From density inequalities to an energy bound: Fm⁴³⁺

The fermium ion Fm⁴³⁺ has 57 electrons and a fixed nucleus, with H = Σᵢ(−½∇ᵢ² − 100/rᵢ) + W (continuum, nonrelativistic, atomic units), where W sums 1/rᵢⱼ over 1596 pairs. A state with density ρ has kinetic energy T ≥ K∫ρ^(5/3) with K = 2.235 (Lieb–Thirring, with Frank, Hundertmark, Jex and Nam's constant), and ⟨W⟩ ≥ D(ρ) − C∫ρ^(4/3) with C = 1.68 (Lieb–Oxford), where D is the Hartree energy. Use them to bound Fm⁴³⁺'s lowest energy E.

Bounds are rounded outwards (lower ones down, upper ones up). Gaps and percentages come from the printed numbers.

The Hartree–Fock determinant [Kr] 4d¹⁰ 4f¹¹ ⁴I° gives E ≤ −30252. It has T = 30252 against K∫ρ^(5/3) = 22481, and a repulsion 431 below its Hartree energy against the allowance C∫ρ^(4/3) = 940 (ρ spherically averaged). So Lieb–Thirring gives away 7771, or 26% of T, and Lieb–Oxford 509.

Without W, Lieb–Thirring gives E ≥ −1.471 × 100² × 57^(1/3) ≥ −56612, where the exact shells give −100²(2/2 + 8/8 + 18/18 + 29/32) ≥ −39063. To keep W, use D(ρ) ≥ ∫Vρ − D(σ), which drops D(ρ − σ) ≥ 0. Here σ is a sum of Gaussians of charges q and radii a, with the potential V = Σq erf(r/a)/r. Then E ≥ 57μ − D(σ) + ∫min[Kρ^(5/3) − Cρ^(4/3) − (100/r − V + μ)ρ], minimized over ρ at each point. With (q, a) = (0.78, 0.0046), (4.7, 0.022), (16.4, 0.069), (35.1, 0.19) and μ = −90, E ≥ −45864. That is still 6801 below the bare shells.

Instead, apply Lieb–Thirring only to a share ε of T, just to tame the concave term, and keep the rest exact. As f(ρ) = εKρ^(5/3) − Cρ^(4/3) ≥ −C²ρ/(4εK), that costs about εT + 57C²/(4εK) = 30252ε + 18.0/ε, which suggests ε ≈ 0.024. The full bound is best at ε = 0.024, which leaves 57 electrons in h = −0.488∇² − 100/r + V − C²/(0.096K), a shift of about 13.2. Then (q, a) = (1.2, 0.0086), (5.1, 0.033), (14.4, 0.089), (36.2, 0.24) gives D(σ) ≤ 8144.56 (the unrounded sum of self-energies near 66.8, 314, 929, 2178 and cross terms near 202, 218, 204, 873, 860, 2298) and, per electron, the lower bounds 1s² −4533.86, 2s² −853.82, 2p⁶ −829.32, 3s² −271.29, 3p⁶ −259.46, 3d¹⁰ −237.69, 4s² −119.18, 4p⁶ −113.62, 4d¹⁰ −103.36, 4f¹¹ −89.31, so E ≥ −23163.61 − 8144.56 ≥ −31309.

A better line under f is a tangent to its convex envelope g, taken at the local value of σ: f(ρ) ≥ g(σ) + g′(σ)(ρ − σ). For ε = 0.033, g = f above ρ = (C/(2εK))³ = 1477, where the determinant has about 15 electrons. Now h = −0.4835∇² − 100/r + V + g′(σ), with (q, a) = (0.15, 0.0044), (1.2, 0.01), (5.2, 0.035), (14.3, 0.09), (36.1, 0.24). The tables give its terms at a few radii (adding V's parts as rounded), and then its filled levels beside the unscreened ones.

r | σ | V | g′(σ)
0.01 | 105000 | 15 + 101 + 163 + 179 + 170 = 628 | 168
0.02 | 23500 | 7 + 60 + 151 + 176 + 169 = 563 | 36.7
0.05 | 5870 | 3 + 24 + 99 + 162 + 167 = 455 | −0.407
0.1 | 1430 | 1 + 12 + 52 + 126 + 160 = 351 | −9.57
0.2 | 259 | 0.7 + 6.0 + 26.0 + 71.4 + 137.4 = 241.5 | −9.57
0.5 | 6.11 | 0.3 + 2.4 + 10.4 + 28.6 + 72.0 = 113.7 | −9.57

subshell | electrons | −100²/(1.934n²) | determinant's orbital energy | level ≥
1s | 2 | −5171 | −4478 | −4420.99
2s | 2 | −1293 | −847 | −841.02
2p | 6 | −1293 | −823 | −819.87
3s | 2 | −575 | −265 | −266.93
3p | 6 | −575 | −253 | −256.25
3d | 10 | −575 | −232 | −236.16
4s | 2 | −323 | −111 | −115.66
4p | 6 | −323 | −105 | −110.44
4d | 10 | −323 | −94.3 | −100.57
4f | 11 | −323 | −80.2 | −86.70

With D(σ) ≤ 8161.84 (the unrounded sum of self-energies near 2.04, 57.4, 308, 906, 2166 and cross terms near 18.6, 25.0, 26.9, 25.5, 193, 214, 203, 869, 873, 2273) and ∫[σg′(σ) − g(σ)] ≤ 246.41, E ≥ −22729.56 − 8161.84 − 246.41 ≥ −31138. Other shares, with σ refitted, give:

ε | constant shift: E ≥ | tangent: E ≥ | gain
0.008 | −32315 | −32312 | 3
0.02 | −31334 | −31253 | 81
0.07 | −32327 | −31344 | 983
0.1 | −33319 | −31589 | 1730

Evaluating each step in the determinant splits the gap (uncertified):

step | constant, ε = 0.024 | tangent, ε = 0.033
Lieb–Oxford | 509 | 509
Lieb–Thirring on εT | 187 | 256
replacing f by a line | 350 | 112
D(ρ − σ) | 1 | 1
the rest (orbital relaxation, mesh and rounding) | 10 | 8

The pointwise, constant and tangent bounds miss the determinant by 52%, 3.5% and 2.9% of its energy. In the last, Lieb–Oxford causes 57% of the gap. The bound −31138 closes 90% of the bare shells' gap. Onsager's smearing, which needs no share of T, gives the best bound, E ≥ −30662. The pointwise, constant and tangent bounds took 0.5, 1 and 7 seconds, but the constant one started from the σ of Onsager's bound, which took 4.